O(3) quantum rotors on the breathing pyrochlore lattice

Each site of the infinite breathing pyrochlore lattice (up and down tetrahedra share corners) has a unit vector n with 3 components, whose squared angular momentum L² has levels l(l + 1). A site has 3 up bonds and 3 down bonds.
H = ½ Σ L_i² − (1/3) Σ_up n_i·n_j − (1/12) Σ_down n_i·n_j.
Bound the ground-state energy per site, e.

Bounds are rounded outwards (lower ones down, upper ones up). Gaps come from the printed bounds.

Write the coupling as −(5/8)n·γn, where the matrix γ has 4/15 on up bonds and 1/15 on down bonds. Then −1 ≤ γ ≤ 1, and dropping L² gives e ≥ −5/8. Next give each bond the share |γ_ij| of its ends' kinetic energy. Its ground state is rotation invariant, and there it is |γ_ij| times the pendulum L² − (5/4) cos θ, with cos θ = n_i·n_j, which is tridiagonal on the zonal harmonics C_l, since cos θ C_l = ((l + 1)C_(l+1) + l C_(l−1))/(2l + 1). Its off-diagonal entries are negative, so putting any positive numbers in place of the C_l bounds it by the least ratio of a row's value to its C_l. Successive ratios C_l/C_(l−1) = 0.192, 0.0806, 0.0465, 1, 1, … give at least −0.2401. The shares add up to ½ per site, so e ≥ −0.121.

Completing a square gives L_i² ≥ div F_i − F_i² for any tangent field F_i. For a matrix B = b(γ), let F_i be the part of (Bn)_i tangent to the sphere, and s = n_i·(Bn)_i. Then L_i² ≥ 2(B_ii − s) + s² − (Bn)_i², and s² − 2s ≥ −1. What is left of H is a quadratic form in unit vectors, which its extreme eigenvalue bounds, so
e ≥ tr b − 1/2 − ½ max(b² + (5/4)γ),
with the trace taken per site and the maximum over −1 ≤ γ ≤ 1. Closed walks, with steps u = 4/15 and v = 1/15, give tr γ² = 3u² + 3v² = 17/75, tr γ³ = 6u³ + 6v³ = 26/225, tr γ⁴ = 21u⁴ + 36u²v² + 21v⁴ ≈ 0.118, tr γ⁵ = 60u⁵ + 90u³v² + 90u²v³ + 60v⁵ = 916/10125 and tr γ⁶ = 183u⁶ + 459u⁴v² + 228u³v³ + 459u²v⁴ + 183v⁶ ≈ 0.0781, while tr γ = 0.
b = 1.216 − 0.514γ has tr b = 1.216 and b² + (5/4)γ = 1.478656 − 0.000048γ + 0.264196γ² ≤ 1.7429, so e ≥ −0.156.
b = 1.211 − 0.553γ − 0.181γ² has tr b ≈ 1.16997 and b² + (5/4)γ = 1.466521 − 0.089366γ − 0.132573γ² + 0.200186γ³ + 0.032761γ⁴ ≤ 1.4778, so e ≥ −0.069.
b = 1.207 − 0.529γ − 0.156γ² − 0.065γ³ has tr b ≈ 1.16413 and b² + (5/4)γ = 1.456849 − 0.027006γ − 0.096743γ² + 0.008138γ³ + 0.093106γ⁴ + 0.02028γ⁵ + 0.004225γ⁶ ≤ 1.4589, so e ≥ −0.066.
The spherical model's b = √(1.374 − (5/4)γ) has tr b ≥ 1.1298 by Gauss quadrature, so e ≥ −0.058.

From above, independent rotors with |ψ|² = exp(κ cos θ) have ⟨cos θ⟩ = m(κ) = coth κ − 1/κ and energy ¼κm − (5/8)m². No κ that was tried goes below 0. Let h = (5/4)γn. The Jastrow state |ψ|² = exp(½β Σ n·h) has, by parts, the energy (¼β − ½)⟨n·h⟩. Take β = 0.92. Given the neighbours, n·h has the mean |h|m(β|h|). As m(x)/x falls, |h| ≤ 5/4, and ⟨h²⟩ ≥ 17/48 by Griffiths' inequality, ⟨n·h⟩ ≥ (17/60)m(1.15) ≥ 0.1001, and e ≤ −0.027. Let |ψ|² be the distribution of the directions of Gaussian vectors, each component with covariance R = (5/4 + 0.71 − (5/4)γ)^(−1/2). Their correlation ρ ≥ 0.1211 and 0.02593 across bonds gives ⟨n_i·n_j⟩ = (8/(3π))ρ ₂F₁(½, ½; 5/2; ρ²) ≥ 0.1029 and 0.02201. The kinetic energy is ⅛ of the Fisher information under rotations, which forgetting the lengths can't raise. So it is at most ¾(R_ii (R⁻¹)_ii − 1) ≤ 0.02896, and e ≤ 0.02896 − 1/2 × 0.1029 − 1/8 × 0.02201 ≤ −0.025.

The table collects the lower bounds, by the degree of b. Gaps to −0.027 are relative to the best trial state's |e|, 0.027.
method | e ≥ | gap | seconds
single bonds | −0.121 | 348% | –
degree 1 | −0.156 | 478% | 0.002
degree 2 | −0.069 | 156% | 0.005
degree 3 | −0.066 | 144% | 0.006
degree 5 | −0.058 | 115% | 0.008
degree 8 | −0.058 | 115% | 0.03
square root | −0.058 | 115% | 0.09
So −0.058 ≤ e ≤ −0.027. Second-order perturbation theory gives −(3/2 × 1/9 + 3/2 × 1/144)/6 ≈ −0.030, which isn't excluded. Spin waves give −5/8 + 1.064 ≈ 0.44, above a trial state.

With N components, the coupling scaled as N(N − 1), and the better lower bound's gap relative to the size of the upper bound:
N | factor | e ≥ (bonds) | e ≥ (square root) | e ≤ | state | gap
2 | 1/3 | −0.0407 | −0.0263 | −0.0091 | Jastrow | 189%
5 | 10/3 | −0.394 | −0.155 | −0.096 | Gaussian | 61%
9 | 12 | −1.404 | −0.493 | −0.382 | Gaussian | 29%
16 | 40 | −4.654 | −1.545 | −1.342 | Gaussian | 15%
32 | 496/3 | −19.15 | −6.15 | −5.73 | Gaussian | 7.3%